Four neutrons in the 0h11/2 shell with a schematic force: bounds on the lowest I = 2 level

Four neutrons occupy one j = 11/2 orbit, a finite basis of 12 states. In MeV,
H = n₀ − 2 n₂ + n₄ + 3 n₆ − 3 n₈,
where n_J counts the pairs of angular momentum J = 0, 2, …, 10. Bound E, the lowest of the three levels with total spin I = 2.

Bounds are rounded outwards (lower ones down, upper ones up), and the certificate's collected terms down. Gaps and percentages come from the printed numbers.

⟨H⟩ depends only on the mean n_J ≥ 0, so minimizing it under any conditions that every state obeys bounds E from below. There are 4·3/2 = 6 pairs, so E ≥ 6·(−3) = −18. Written as a sum over pairs, I² fixes X = 6 n₂ + 20 n₄ + 42 n₆ + 72 n₈ + 110 n₁₀ at I(I + 1) + 4·2·j(j + 1) = 6 + 286 = 292. These sum rules give −15.88, at n₂ = 70/33 and n₈ = 128/33.

The square of the rank-k multipole operator (k = 2, …, 11) can't be negative. Recoupled into pairs, it is G_k = 4 + 2 Σ R_k(J) n_J ≥ 0, with R_k(J) = −12{11/2 11/2 J; 11/2 11/2 k} (a 6j symbol). With v particles unpaired (the seniority), the quasi-spin Casimir gives n₀ = (4 − v)(10 − v)/24. The levels divide into 1 with v = 2 and 2 with v = 4, so n₀ ≤ 2/3.

Of these 11 inequalities the minimum violates one. Each step imposes the violated one that raises the bound most. Bounds come from the unrounded minima.
1. G₈ = 4 + (4862 n₀ − 2482 n₂ + 1921 n₄ − 1335 n₆ − 1173 n₈ − 77 n₁₀)/2431 is −0.0373 there. Imposing G₈ ≥ 0 gives E ≥ −15.85, at n₀ ≈ 0.0121, n₂ ≈ 2.11 and n₈ ≈ 3.88.
Now all 11 hold. For a certificate, subtract the conditions with rounded multipliers, collect terms, and give all 6 pairs the lowest coefficient:
H ≥ H − 0.948 G₈ + 0.0229 (X − 292)
≥ −10.479 − 0.896 n₀ − 0.895 n₂ + 0.708 n₄ + 4.482 n₆ − 0.894 n₈ + 2.549 n₁₀
≥ −10.479 − 6·0.896 ≥ −15.86. The unrounded certificate, which isn't printed, proves the stronger −15.85.
Leaving out one group at a time, the linear program falls to −15.88 without the even-rank G_k, and can spare seniority or the odd-rank G_k.

Trial states in this sector bound E from above. The one of seniority 2, with n_J ≈ 0.67, 1.23, 0.95, 0.80, 0.69, 1.65, gives E ≤ −0.51. One of greatest G₂, with n_J ≈ 0.55, 1.07, 1.62, 0.71, 0.07, 1.99, gives E ≤ 1.95. The best I = 2 vector in 31 determinants (20 ms), with n_J ≈ 0.22, 1.42, 0.36, 1.05, 2.43, 0.52, gives E ≤ −6.40. The best vector's excess of 9.46 MeV over −15.86 comes from the certificate's terms (multiplier times value in the unrounded state), led by 5.378·1.05 for n₆ (60%), 3.445·0.520 for n₁₀ (19%), 0.948·1.51 for G₈ (15%) and 1.604·0.361 for n₄ (6%).

For O of the form a†a†a† (T1) or a†a†a (T2), the three-body terms of O†O + OO† ≥ 0 cancel, which leaves 28 matrix conditions on the n_J, of size ≤ 6. Step 1 violates eleven, above all T2 at rank 9/2. That one implies 199 n₀ − 41 n₂ + 135 n₄ + 125 n₆ − 17 n₈ + 7 n₁₀ ≥ 0, where step 1 has −150, and this cut alone gives −14.05. With all 28, a minimum (uncertified) has n_J ≈ 0.10, 1.41, 0.71, 0.10, 3.69, 0.00.
conditions | E ≥ | gap | time
sum rules | −15.88 | 179% | <1 ms
linear program | −15.85 | 178% | <1 ms
+ T1 | −15.85 | 178% | 20 ms
+ T2 | −12.79 | 120% | 50 ms
Gaps to the upper bound are shares of the 5.31 MeV of binding below −1.09, the mean energy of all states. So −12.79 ≤ E ≤ −6.40 MeV, with the lower bound from the T2 row, whose own certificate isn't printed.

Nearby spins have these numbers of levels, two lower bounds and upper bound.
I | levels | linear program | + T1, T2 | E ≤
0 | 2 | −15.71 | −12.55 | −8.58
2 | 3 | −15.85 | −12.79 | −6.40
3 | 1 | −15.97 | −11.74 | 0.88
4 | 4 | −16.10 | −13.03 | −8.99
5 | 2 | −16.25 | −11.68 | −4.65
6 | 4 | −16.43 | −12.99 | −5.34
7 | 2 | −16.64 | −11.46 | −5.48
8 | 4 | −16.88 | −12.24 | −8.80
The ground state lies at or below −8.99. Run on all 15 possible spins, listed or not, the linear program leaves I ≤ 14 for it, the least bound among the rest being −8.06 at I = 16. Adding T1 and T2 leaves I ≤ 12, the least bound among the rest being −8.26 at I = 13.